BN¹¹⁺ at a bond length of 0.8: from a local energy fitted at a few configurations to a proof

An electron moves around two fixed nuclei on the z axis: A, of charge 7, at z = −0.4, and B, of charge 5, at z = 0.4. Its distances are a from A and b from B. E is the ground-state energy. In atomic units, without the constant Coulomb energy between A and B,
  H = −∇²/2 + V, with V = −7/a − 5/b.
A large variational calculation gives E ≈ −30.8357 (computed), and the continuum starts at 0. The task is to prove a lower bound without a basis set.

Use the prolate spheroidal coordinates λ = 5(a + b)/4 and μ = 5(a − b)/4, and let p = λ² − μ², so that λ ≥ 1, −1 ≤ μ ≤ 1 and V = 5μ/p − 30λ/p. The lowest state is unique and has no nodes, so it is a function of λ and μ. With Δ = ∇²,
  |∇λ|² = 25(λ² − 1)/(4p), |∇μ|² = 25(1 − μ²)/(4p), ∇λ·∇μ = 0, Δλ = 25λ/(2p), Δμ = −25μ/(2p).

The local energy of φ = exp(−S) is
  W = Hφ/φ = V + ΔS/2 − |∇S|²/2.
For any state ψ of this form, integration by parts gives ⟨ψ|H − W|ψ⟩ = ∫|∇ψ − ψ∇φ/φ|²/2 ≥ 0, so E ≥ inf W (Barta's inequality). Here S must be finite inside the region. It may have cusps, but no kink across a surface, which would add a delta function to W. It is easy to choose the coefficients that maximize the lowest W on a sample of configurations, but that proves nothing, since the optimum tends to push W down wherever it is not sampled. So minimize W numerically to find a counterexample, a simple configuration where W is lower, add it to the sample, and optimize again. The coefficients are rounded one at a time, optimizing the rest again. Rounding can lower W a little. The final bound is a round number just below inf W, and its gap to E comes from the printed numbers. Where W can diverge, the constraint is that its leading coefficient is not negative. Limits are for ε → 0⁺.

Take S = αλ + βμ + γ/(3 − μ) + δμ² + η ln(1 + λ), for which
  W = 25δ(1 − μ²)/(4p) + 5(5α − 24)λ/(4p) + 5(4 − 5β)μ/(4p) − 25δμ²/(2p) + 25ηλ/(4p(1 + λ)) − 25η(λ² − 1)/(8p(1 + λ)²) − 25γμ/(4p(3 − μ)²) + 25γ(1 − μ²)/(4p(3 − μ)³) − 25(α + η/(1 + λ))²(λ² − 1)/(8p) − 25(1 − μ²)(β + 2δμ + γ/(3 − μ)²)²/(8p).
The last three terms of S were picked by scanning about 30 simple ones, with constants sized from the variational wave function. That scan already optimized S over all configurations, and proved E ≥ −31.002 with
  S = 3.149λ + 5.931μ − 36.6/(3 − μ) + 0.46μ² − 0.544 ln(1 + λ).
Here the coefficients are found again from a sample, and the known optimum's gap to E sets how finely to round, and when to stop.

Begin with a sample of typical configurations, drawn at random from the variational wave function and moved to the nearest points of a coarse grid:
  λ = 1.04, μ = −1 (on the axis, 0.016 from A): W ≈ −443.6275 + 79.65686α + 76.59314β + 4.787071γ − 153.1863δ + 38.29657η − (1.767767α + 0.8665524η)²
  λ = 1.6, μ = −1 (on the axis, 0.24 from A): W ≈ −33.9744 + 6.41026α + 4.00641β + 0.250401γ − 8.01282δ + 2.00321η − (1.76777α + 0.67991η)²
  λ = 1.2, μ = −0.5 (0.28 from A): W ≈ −32.3529 + 6.30252α + 2.62605β + 0.306245γ + 1.31303δ + 2.62605η − (1.07492α + 0.488602η)² − (1.4034β + 0.114563γ − 1.4034δ)²
  λ = 1.1, μ = −1 (on the axis, 0.040 from A): W ≈ −180.952 + 32.7381α + 29.7619β + 1.86012γ − 59.5238δ + 14.881η − (1.76777α + 0.841794η)²
  λ = 1.2, μ = −1 (on the axis, 0.080 from A): W = −25α²/8 − 125αη/44 − 625η²/968 + 375α/22 + 625β/44 + 625γ/704 − 625δ/22 + 625η/88 − 1025/11
  λ = 1.4, μ = −1 (on the axis, 0.16 from A): W = −25α²/8 − 125αη/48 − 625η²/1152 + 875α/96 + 625β/96 + 625γ/1536 − 625δ/48 + 625η/192 − 1175/24
  λ = 1.04, μ = 0 (in the midplane): W ≈ −28.84615 + 6.009615α + 0.2140176γ + 5.778476δ + 2.889238η − (0.4855531α + 0.2380162η)² − (1.699776β + 0.188864γ)²
  λ = 1.6, μ = −0.5 (0.44 from A): W ≈ −21.8615 + 4.329α + 1.35281β + 0.157763γ + 0.676407δ + 1.35281η − (1.45272α + 0.558738η)² − (1.00728β + 0.0822268γ − 1.00728δ)²
The last two were added one at a time, because the fits to smaller samples gave huge coefficients or lost too much in rounding.

Round 1. The best coefficients for the sample are about η = −15, δ = −17.6, γ = 730.4, β = −76.738 and α = 8.606, and the lowest W in it is then −22.609. That is above the computed E, so W must be lower somewhere else.
A counterexample is λ = 1, μ = 1 − ε (at B), where
  εW → 25α/8 − 25β/8 − 25γ/32 − 25δ/4 + 25η/16 − 25/2.
With these coefficients that is −230, so W → −∞. Add it to the sample.

Round 2. The best coefficients for the sample are about η = −5.8, δ = −1.9, γ = 14.6, β = −1.568 and α = 5.1834, and the lowest W in it is then −29.126. That is above the computed E, so W must be lower somewhere else.
A counterexample is λ = 1, μ = ε − 1 (at A), where
  εW → 25α/8 + 25β/8 + 25γ/128 − 25δ/4 + 25η/16 − 35/2.
With these coefficients that is −0.54, so W → −∞. Add it to the sample.

Round 3. The best coefficients for the sample are about η = −0.62, δ = −1.5, γ = 10.2, β = −0.796 and α = 3.069, and the lowest W in it is then −29.202. That is above the computed E, so W must be lower somewhere else.
A counterexample is λ = 1, μ = −0.99 (between A and B, 0.0040 from A), where
  W ≈ −1756.3 + 314.07α + 310.93β + 19.629γ − 609.39δ + 157.04η − (1.7678β + 0.11104γ − 3.5002δ)².
With these coefficients that is −47.7. Add it to the sample.

Round 4. The best coefficients for the sample are about η = −0.28, δ = −1.5, γ = 10.3, β = −0.783 and α = 2.9395, and the lowest W in it is then −29.354. That is above the computed E, so W must be lower somewhere else.
A counterexample is λ = 1, μ = −0.9 (between A and B, 0.040 from A), where
  W ≈ −181.6 + 32.89α + 29.61β + 2.052γ − 47.04δ + 16.45η − (1.768β + 0.1162γ − 3.182δ)².
With these coefficients that is −42.0. Add it to the sample.

Round 5. The best coefficients for the sample are about η = 1.4, δ = −0.99, γ = 0.2, β = 0.954 and α = 2.3252, and the lowest W in it is then −30.461. That is above the computed E, so W must be lower somewhere else.
A counterexample is λ = 1.02, μ = 1 (on the axis, 0.0080 from B), where
  W ≈ −633.663 + 157.797α − 154.703β − 38.6757γ − 309.406δ + 77.3515η − (1.76777α + 0.875132η)².
With these coefficients that is −35.94. Add it to the sample.

Round 6. The best coefficients for the sample are about η = 1.4, δ = −0.99, γ = 0.01, β = 0.967 and α = 2.3262, and the lowest W in it is then −30.465. That is above the computed E, so W must be lower somewhere else.
A counterexample is λ = 1.1, μ = 1 (on the axis, 0.040 from B), where
  W ≈ −133.33 + 32.738α − 29.762β − 7.4405γ − 59.524δ + 14.881η − (1.7678α + 0.84179η)².
With these coefficients that is −34.26. Add it to the sample.

Round 7. The best coefficients for the sample are about η = 1.4, δ = −0.98, γ = −0.88, β = 1.042 and α = 2.327, and the lowest W in it is then −30.474. That is above the computed E, so W must be lower somewhere else.
A counterexample is λ = 1.1, μ = −0.8 (0.12 from A), where
  W ≈ −64.91 + 12.06α + 8.772β + 0.6794γ − 10.09δ + 5.482η − (1.073α + 0.5109η)² − (1.405β + 0.09729γ − 2.248δ)².
With these coefficients that is −33.88. Add it to the sample.

Round 8. The best coefficients for the sample are about η = −0.57, δ = 0.34, γ = −27.9, β = 5.154 and α = 3.155, and the lowest W in it is then −30.890.
A counterexample is λ = 1, μ = 0.98 (between A and B, 0.0080 from B), where
  W ≈ −633.84 + 157.83α − 154.67β − 37.148γ − 296.91δ + 78.914η − (1.7678β + 0.43323γ + 3.4648δ)².
With these coefficients that is −45.8. Add it to the sample.

Round 9. The best coefficients for the sample are about η = −0.57, δ = 0.353, γ = −28.75, β = 5.2326 and α = 3.1554, and the lowest W in it is then −30.894.
A counterexample is λ = 1, μ = 0.9 (between A and B, 0.040 from B), where
  W ≈ −134.21 + 32.895α − 29.605β − 6.0383γ − 47.039δ + 16.447η − (1.7678β + 0.40085γ + 3.182δ)².
With these coefficients that is −39.03. Add it to the sample.

Round 10. The best coefficients for the sample are about η = −0.56, δ = 0.422, γ = −33, β = 5.635 and α = 3.152, and the lowest W in it is then −30.915.
A counterexample is λ = 1, μ = 0.8 (between A and B, 0.080 from B), where
  W ≈ −72.222 + 17.361α − 13.889β − 2.2826γ − 15.972δ + 8.6806η − (1.7678β + 0.36524γ + 2.8284δ)².
With these coefficients that is −32.84. Add it to the sample.

Round 11. The best coefficients for the sample are about η = −0.56, δ = 0.53, γ = −39.6, β = 6.261 and α = 3.1544, and the lowest W in it is then −30.948.
A counterexample is λ = 1/ε + 1, μ = 0 (far away, in the midplane), where
  W → −25α²/8.
With these coefficients that is −31.094. Add it to the sample.

Round 12. The best coefficients for the sample are about η = −0.54, δ = 0.52, γ = −39.12, β = 6.213 and α = 3.1463, and the lowest W in it is then −30.951.
A counterexample is λ = 1, μ = 0.78 (between A and B, 0.088 from B), where
  W ≈ −66.6496 + 15.9602α − 12.4489β − 1.95471γ − 13.1703δ + 7.98008η − (1.76777β + 0.35869γ + 2.75772δ)².
With these coefficients that is −31.076. Add it to the sample.

Round 13. The best coefficients for the sample are about η = −0.54, δ = 0.53, γ = −39.9, β = 6.282 and α = 3.1476, and the lowest W in it is then −30.961.
A counterexample is λ = 1, μ = −0.7 (between A and B, 0.12 from A), where
  W ≈ −65.68627 + 12.2549α + 8.578431β + 0.7500088γ − 5.759804δ + 6.127451η − (1.767767β + 0.1291283γ − 2.474874δ)².
With these coefficients that is −31.051. Add it to the sample.

Round 14. The best coefficients for the sample are about η = −0.45, δ = 0.47, γ = −36.9, β = 5.98 and α = 3.1105, and the lowest W in it is then −30.974.
A counterexample is λ = 1.2, μ = 0.8 (0.16 from B), where
  W ≈ −40 + 9.375α − 6.25β − 1.02719γ − 7.1875δ + 3.90625η − (1.31101α + 0.595914η)² − (1.18585β + 0.245011γ + 1.89737δ)².
With these coefficients that is −31.080. Add it to the sample.

Round 15. The best coefficients for the sample are about η = −0.42, δ = 0.51, γ = −39, β = 6.189 and α = 3.095, and the lowest W in it is then −30.980.
A counterexample is λ = 1.2, μ = −0.7 (0.20 from A), where
  W ≈ −41.5789 + 7.89474α + 4.60526β + 0.402636γ − 3.09211δ + 3.28947η − (1.20307α + 0.546848η)² − (1.29523β + 0.0946117γ − 1.81333δ)².
With these coefficients that is −31.081. Add it to the sample.

Round 16. The best coefficients for the sample are about η = −0.544, δ = 0.45, γ = −36.2, β = 5.886 and α = 3.149, and the lowest W in it is then −30.998.
No configuration is much lower now. With S = 3.149λ + 5.886μ − 36.2/(3 − μ) + 0.45μ² − 0.544 ln(1 + λ), the inequality W ≥ −31.01, with its denominators cleared, was verified rigorously for all configurations by Bernstein subdivision. That proves E ≥ −31.01, which leaves a gap of 0.17 to the computed E. This bound is worse than the −31.002 that the scan had already proved. Without rounding, the lowest W in the sample could reach −30.997 (computed). So no coefficients can give more than about that, and the rest of the gap needs more terms.